Freezing one spin at a time: a lower bound for the dication of octalene in the Hubbard model

The neutral parent is C₁₄H₁₂, with the SMILES C1=CC=CC2=C(C=C1)C=CC=CC=C2. Its 14 carbons, numbered in that order, have one π orbital each, and the 15 bonds are 1–2–…–8, 9–10–11–12–13–14, 1–8, 5–14 and 6–9. The Hamiltonian is H = −t Σ hᵢⱼ + U Σ nᵢ↑nᵢ↓, where hᵢⱼ = Σσ (c†ᵢσ cⱼσ + h.c.) hops along a bond. Here t = 1 and U = 4, so energies are in units of t.

We bound E₀, the lowest energy of this finite lattice model with 12 π electrons, from below using only 14×14 matrices.

Bounds are rounded outwards (lower ones down, upper ones up), unless marked “about”. Gaps and percentages come from the printed numbers.

The Hückel levels are ±2.263, ±1.802, ±1.596, ±1.516, ±1.247, ±0.445 and ±0.183, so 12 free electrons close a shell below a gap of 0.262. Minimizing the one-body part and the interaction separately gives about −17.74. From above, the best determinant found, which breaks spin symmetry with |n↑ − n↓| up to 0.72, gives −8.634 and a matrix-product state of bond dimension 200 gives E₀ ≤ −10.733, a correlation energy of 2.099.

Every multiplet has a state with six electrons of each spin. Write H = H↑ + H↓, where H↑ has the up spins' one-body terms and half of the interaction. The down electrons don't move in H↑ (a Falicov–Kimball model), so its minimum is found by freezing them on six atoms, raising those by 2, and filling the lowest six levels. H↓ has the same minimum. There are 3,003 patterns, in 777 symmetry classes, and all were bounded in interval arithmetic in 0.08 s. These are the lowest eight and the highest two. A bond is cut if just one of its ends holds a frozen electron.

frozen on | equivalent patterns | bonds cut | moving electrons there | energy ≥
{2, 4, 7, 9, 11, 13} | 4 | 12 | 0.91 | −5.7611
{1, 2, 4, 7, 9, 11} | 4 | 10 | 0.86 | −5.7601
{1, 2, 4, 7, 9, 13} | 4 | 10 | 0.85 | −5.7557
{2, 4, 8, 9, 11, 12} | 4 | 10 | 0.87 | −5.7538
{2, 4, 8, 9, 11, 13} | 2 | 12 | 0.96 | −5.7497
{2, 4, 7, 8, 9, 11} | 4 | 10 | 0.88 | −5.7495
{2, 4, 7, 8, 9, 13} | 4 | 10 | 0.86 | −5.7471
{4, 7, 8, 9, 11, 13} | 4 | 10 | 0.86 | −5.7431
{1, 2, 3, 4, 5, 8} | 4 | 3 | 1.13 | −4.9284
{1, 2, 3, 4, 5, 6} | 4 | 4 | 1.11 | −4.9181

With {2, 4, 7, 9, 11, 13} frozen, the filled levels are −1.839, −1.335, −0.980, −0.842, −0.666 and −0.099, and the next is 0.560. Before rounding, the filled levels add up to the table's first energy, so E₀ ≥ 2×(−5.7611) = −11.5222. That closes 89% of the distance from −17.74 to the upper bound and leaves 38% of the correlation energy.

Nothing yet makes the frozen and the moving electrons share one density, as the two spins do at Sᶻ = 0 in any multiplet. Adding Σ wᵢ(nᵢ↑ − nᵢ↓) to H↑ and subtracting it from H↓ leaves H unchanged, and keeps the halves mirror images. A moving electron now pays wᵢ and a frozen one −wᵢ. The table gives mean densities per spin and atom for the pattern above, each rounded on its own, and tuned values of w, with w₁ = 0.

equivalent atoms | frozen | moving | trial state | w
1, 2, 11, 12 | 1/2 | 0.40 | 0.44 | 0
3, 8, 10, 13 | 1/4 | 0.55 | 0.43 | 0
4, 7, 9, 14 | 3/4 | 0.27 | 0.43 | −0.01
5, 6 | 0 | 0.56 | 0.39 | 0.04

lowest patterns now | bonds cut | filled levels' sum ≥ | Σw over the pattern | energy ≥
{1, 3, 6, 8, 9, 11} | 9 | −5.6833 | 0.03 | −5.7133
{2, 5, 7, 8, 9, 11} | 11 | −5.6927 | 0.02 | −5.7127
{2, 4, 5, 7, 9, 11} | 11 | −5.7027 | 0.01 | −5.7127
{2, 4, 5, 7, 9, 13} | 11 | −5.7016 | 0.01 | −5.7116
{1, 2, 4, 5, 9, 11} | 9 | −5.6897 | 0.02 | −5.7097
{3, 5, 7, 9, 10, 12} | 11 | −5.6884 | 0.02 | −5.7084

So E₀ ≥ 2×(−5.7133) = −11.4266, and the gap shrinks by 12%, to 33% of the correlation energy. For other U and electron numbers N the same steps give:

U | N | a lowest pattern at w = 0 | bonds cut | E₀ ≥ | with tuned w | E₀ ≤ (determinant)
−4 | 12 | {1, 3, 5, 7, 10, 13} | 13 | −33.132 | −33.081 | −30.242
0.5 | 12 | {3, 5, 6, 8, 10, 13} | 12 | −16.587 | −16.558 | −16.448
2 | 12 | {2, 4, 8, 9, 11, 13} | 12 | −13.897 | −13.854 | −12.623
8 | 12 | {2, 3, 7, 8, 9, 13} | 8 | −9.361 | −9.187 | −5.612
16 | 12 | {2, 3, 7, 8, 9, 10} | 6 | −7.985 | −7.771 | −4.464
4 | 10 | {4, 7, 9, 12, 13} | 8 | −12.688 | −12.585 | −10.005
4 | 14 | {1, 3, 5, 7, 9, 11, 13} | 15 | −9.888 | −9.888 | −6.952